The lowest band of a two-dimensional electron in a stepped magnetic field

H = −∂²/∂x² + (−i∂/∂y − A(x))² + V(x) acts in the continuum plane. The field B = A′ is 1 for x < 0, 0 for 0 < x < 0.5, 0 for 0.5 < x < 2.5 and 1 for x > 2.5, and A(0) = 0. V is 0.5 for 0.5 < x < 2.5, and otherwise 0. Enclose E, the bottom of the spectrum.

Bounds are rounded outwards (lower ones down, upper ones up), and the least values of G and the parabolas' minima are rounded down. Gaps come from the printed numbers.

Here A = x, 0, 0 and x − 2.5 in turn. For ψ = e^(iky)f(x), the potential for f is (A − k)² + V, with lowest level E(k). The commutator of the two velocities gives H ≥ B + V ≥ 0. Keeping some kinetic energy, H ≥ −0.4375∂²/∂x² + 0.75B + V, a potential with steps 0.75, 0, 0.5 and 0.75 whose spectrum starts above 0.573.

From above, take f = 8 + 2x − x² on −2 < x < 4, and 0 elsewhere.
x | ∫f² | ∫f′² | ∫Af² | ∫A²f²
−2 to 0 | 272/5 | 104/3 | −464/15 | 2816/105
0 to 0.5 | 5671/160 | 7/6 | 0 | 0
0.5 to 2.5 | 5701/40 | 14/3 | 0 | 0
2.5 to 4 | 4293/160 | 63/2 | 7047/640 | 31347/4480
The best k is ⟨A⟩ ≈ −0.0769, with energy 0.2778 + 0.1305 − 0.0059 + 0.2749 (the last from V), so E ≤ 0.678.

At k = −0.1, for any continuous F, expanding ∫(f′ + Ff)² ≥ 0 bounds E(k) by the least of G = F′ − F² + (A + 0.1)² + V.
x | F | G | least
below −1 | −0.16 + 0.9x | 0.8844 + 0.488x + 0.19x² | 0.571
−1 to −0.75 | −0.14 + 0.92x | 0.9104 + 0.4576x + 0.1536x² | 0.606
−0.75 to −0.5 | −0.2 + 0.84x | 0.81 + 0.536x + 0.2944x² | 0.573
−0.5 to −0.25 | −0.22 + 0.8x | 0.7616 + 0.552x + 0.36x² | 0.575
−0.25 to 0 | −0.23 + 0.76x | 0.7171 + 0.5496x + 0.4224x² | 0.606
0 to 0.25 | −0.23 + 0.64x | 0.5971 + 0.2944x − 0.4096x² | 0.597
0.25 to 0.5 | −0.22 + 0.6x | 0.5616 + 0.264x − 0.36x² | 0.603
0.5 to 0.75 | 0.04 + 0.08x | 0.5884 − 0.0064x − 0.0064x² | 0.580
0.75 to 1 | 0.04 + 0.08x | 0.5884 − 0.0064x − 0.0064x² | 0.575
1 to 1.25 | 0.04 + 0.08x | 0.5884 − 0.0064x − 0.0064x² | 0.570
1.25 to 1.5 | −0.01 + 0.12x | 0.6299 + 0.0024x − 0.0144x² | 0.601
1.5 to 1.75 | −0.01 + 0.12x | 0.6299 + 0.0024x − 0.0144x² | 0.590
1.75 to 2 | −0.01 + 0.12x | 0.6299 + 0.0024x − 0.0144x² | 0.577
2 to 2.25 | −0.09 + 0.16x | 0.6619 + 0.0288x − 0.0256x² | 0.597
2.25 to 2.5 | −0.09 + 0.16x | 0.6619 + 0.0288x − 0.0256x² | 0.573
2.5 to 2.75 | −1.39 + 0.68x | 4.5079 − 2.9096x + 0.5376x² | 0.571
2.75 to 3 | −1.39 + 0.68x | 4.5079 − 2.9096x + 0.5376x² | 0.572
above 3 | −2.05 + 0.9x | 2.4575 − 1.11x + 0.19x² | 0.837
So E(−0.1) ≥ 0.570, against an uncertified estimate of 0.613. That is weaker than the commutator bound.

Outside −2.5 ≤ k ≤ 2.5, |A − k| ≥ 2.5 for 0 ≤ x ≤ 2.5. Any zero of A − k then has 2.5 magnetic lengths of uniform field on each side. Cut out with Neumann ends, that oscillator starts above 0.98|B|, and the potential is higher everywhere else, so E(k) ≥ 0.98. In between, E(k) − k² is a minimum of functions linear in k, so it's concave and lies above its chords. Fine step potentials bound E(k) at each node:
k | E(k) ≥ | parabola below E back to the last node (rounded) | its minimum
−2.5 | 0.999 | – | –
−1.8 | 0.993 | k² + 4.2914k + 5.4776 | 0.873 at −2.15
−1.2 | 0.940 | k² + 2.9117k + 2.9940 | 0.874 at −1.46
−0.5 | 0.705 | k² + 1.3643k + 1.1371 | 0.671 at −0.68
−0.2 | 0.622 | k² + 0.4233k + 0.6667 | 0.621 at −0.21
−0.08 | 0.612 | k² + 0.1967k + 0.6213 | 0.611 at −0.10
0 | 0.614 | k² + 0.1050k + 0.6140 | 0.611 at −0.053
0.1 | 0.627 | k² + 0.0300k + 0.6140 | 0.614 at 0
0.5 | 0.765 | k² − 0.2550k + 0.6425 | 0.626 at 0.13
1.2 | 0.966 | k² − 1.4129k + 1.2214 | 0.722 at 0.71
1.8 | 0.996 | k² − 2.9500k + 3.0660 | 0.890 at 1.48
2.5 | 0.999 | k² − 4.295714k + 5.488286 | 0.874 at 2.15
The weakest stretch, −0.08 to 0, gives E ≥ 0.611.

Finite elements at k = −0.063 give E ≤ 0.612256. Adding nodes where the bound is weakest, with each E(k) bounded to five places:
nodes | weakest k | lower | gap/max abs(B) | seconds
2 | −1e-5 | −5.3 | 5.9 | 0.8
4 | 1.17 | −0.8 | 1.4 | 1
7 | −1.83 | 0.547 | 0.065 | 2
11 | −0.08 | 0.6080 | 0.0043 | 3
15 | −0.06 | 0.612218 | 3.8e-5 | 5
With 15 nodes, the parabolas stay above the unrounded upper bound outside [−0.08, −0.05], so any minimizing k lies there.

At k = −0.063, ⟨x⟩ ≈ 0.95, ⟨(A − k)²⟩ ≈ 0.134 and E″ ≈ 1.1, and the regions hold 0.2194, 0.1608, 0.5143 and 0.1055 of the state (uncertified). The band dips at least 0.387 below the bulk Landau level 1.